Exactly solvable pieces for the spin-1 Heisenberg model on the pendant-spin PtS net, J = (1, 1/2, 2/3)

Spins 1 sit on the infinite PtS net with one extra site hanging from every site. Its 3D cell has eight sites (A1, A2, B1, B2, C1, C2, D1, D2), and B1(0,1,0) is B1 shifted by (0,1,0) cells. Each cell's twelve bonds form three symmetry classes:
class 1, J₁ = 1: A1–B1, A1–B1(0,1,0), A1–B2, A1–B2(0,1,0), A2–B1, A2–B1(1,0,0), A2–B2(0,0,−1), A2–B2(1,0,−1) (making a connected net)
class 2, J₂ = 1/2: A1–C2, A2–C1 (to the pendant sites, making dimers)
class 3, J₃ = 2/3: B1–D1, B2–D2 (to the pendant sites, making dimers)
H = Σ J Sᵢ·Sⱼ counts each bond once, with ħ = 1. Bound the ground-state energy per site, e.

Decimal bounds are rounded outwards (lower ones down, upper ones up). Gaps and percentages come from the printed numbers.

Let cₖ be the mean of ⟨S·S⟩ over class k. The classes have 1, 1/4 and 1/4 bonds per site, so e = c₁ + (1/8)c₂ + (1/6)c₃. An operator inequality on a small piece, averaged over its symmetry copies, constrains c₁, c₂ and c₃ in any state. Minimizing e under such constraints gives a lower bound. A piece's sites are numbered as listed, and a sum of spins shares its letter with its quantum number.

Single bonds allow −2 ≤ c₁, c₂, c₃ ≤ 1, so e ≥ −31/12, with the optimum c = (−2, −2, −2).

Stars.
(a) On the four-arm star {B1, A1, A2, D1, A1(0,−1,0)}, K = S₂+S₃+S₄+S₅ and T = S₁+K give S₁·K = (1/2)T(T+1) − (1/2)K(K+1) − 1, with minimum −5 at (K, T) = (4, 3) (next −4 at (3, 2), then −3 at (2, 1)). Its bonds 1–2, 1–3, 1–5 (class 1) and 1–4 (class 3) give 3c₁ + c₃ ≥ −5, which the last optimum's −8 violates.
(b) On the five-arm star {A1, B1, B2, C2, B1(0,1,0), B2(0,1,0)}, K = S₂+…+S₆ and T = S₁+K give S₁·K = (1/2)T(T+1) − (1/2)K(K+1) − 1, with minimum −6 at (K, T) = (5, 4) (next −5 at (4, 3), then −4 at (3, 2)). Its bonds 1–2, 1–3, 1–5, 1–6 (class 1) and 1–4 (class 2) give 4c₁ + c₂ ≥ −6, which the last optimum's −10 violates.
By (a) and (b), e = (1/6)(3c₁ + c₃) + (1/8)(4c₁ + c₂) ≥ −5/6 − 3/4 = −19/12, now at c = (−1, −2, −2).

Complete multipartite pieces.
(c) On the square {A1, A1(0,1,0), B1(0,1,0), B2(0,1,0)} (opposite corners first), K = S₁+S₂, L = S₃+S₄ and T = K+L give K·L = (1/2)T(T+1) − (1/2)L(L+1) − (1/2)K(K+1), with minimum −6 at (K, L, T) = (2, 2, 0) (next −5 at (2, 2, 1)). Its four bonds of class 1 give 4c₁ ≥ −6, which the last optimum's −4 satisfies.
They gain nothing, as c = (−1, −2, −2) still satisfies the one inequality kept for these pieces.

Trial states give upper bounds.
Put B1, B2, C1 and C2 down and A1, A2, D1 and D2 up in every cell. Then 8 of 8, 2 of 2 and 2 of 2 bonds are antiparallel, so c = (−1, −1, −1) and e ≤ −31/24 < −1.2916.
On each antiparallel bond, with i up and j down, now apply exp(−2iθ SˣᵢSʸⱼ), and write s = sin θ, u = cos θ. These gates commute, and a partner of spin S shortens a site's mean spin by u^(2S). Summing 2S over a site's partners gives m = 10 (A1, A2, B1, B2) and 2 (C1, C2, D1, D2). With g = uᵐ⁻¹, a gated bond's ⟨S·S⟩ is multiplied by gᵢgⱼ + s(gᵢ + gⱼ):
  c₁ = −u¹⁸ − 2su⁹
  c₂ = −u¹⁰ − su − su⁹
  c₃ = −u¹⁰ − su − su⁹
At s = 0.12, c ≈ (−1.10245, −1.16159, −1.16159) and e ≤ −1.4412.

Each row keeps the pieces above it, except in the last column. Gaps run from the exact fractions above to the −1.4412 of the gated state, relative to its magnitude.
pieces added | inequalities kept for these pieces (the strongest for each left side) | e ≥ | gap | e ≥ from these and single bonds
single bonds | 6 | −2.5834 | 79% | −2.5834
stars | 9 | −1.5834 | 9.9% | −1.5834
complete multipartite pieces | 1 | −1.5834 | 9.9% | −2.0834
The last column also rests on:
  for complete multipartite pieces, e = (1/8)c₂ + (1/6)c₃ + (1/4)(4c₁) ≥ −1/4 − 1/3 − 3/2 = −25/12
Of the inequalities kept in all rows together, seven aren't printed above, as no bound in the table needs them.

So −1.5834 ≤ e ≤ −1.4412. The gated state leaves slack 0.5311 in (a) and 0.4286 in (b). Multiplied by 1/6 and 1/8, that is 62% and 38% of the gap of 0.1422. With e ≤ −1.4412, the inequalities above force −1.500 ≤ c₁ ≤ −0.857; c₃ ≤ 0.353.

Varying J₃ alone also uses:
  4c₁ ≥ −5, from equal weights on the four-arm star {A1, B1, B2, B1(0,1,0), B2(0,1,0)}
  4c₁ + c₃ ≥ −6, from equal weights on the five-arm star {B1, A1, A2, D1, A1(0,−1,0), A2(−1,0,0)}
The bound is then a broken line:
J₃ | optimal c | e ≥
0 to 1/2 | (−5/4, −1, −1) | −11/8 − (1/4)J₃
1/2 to 2 | (−1, −2, −2) | −5/4 − (1/2)J₃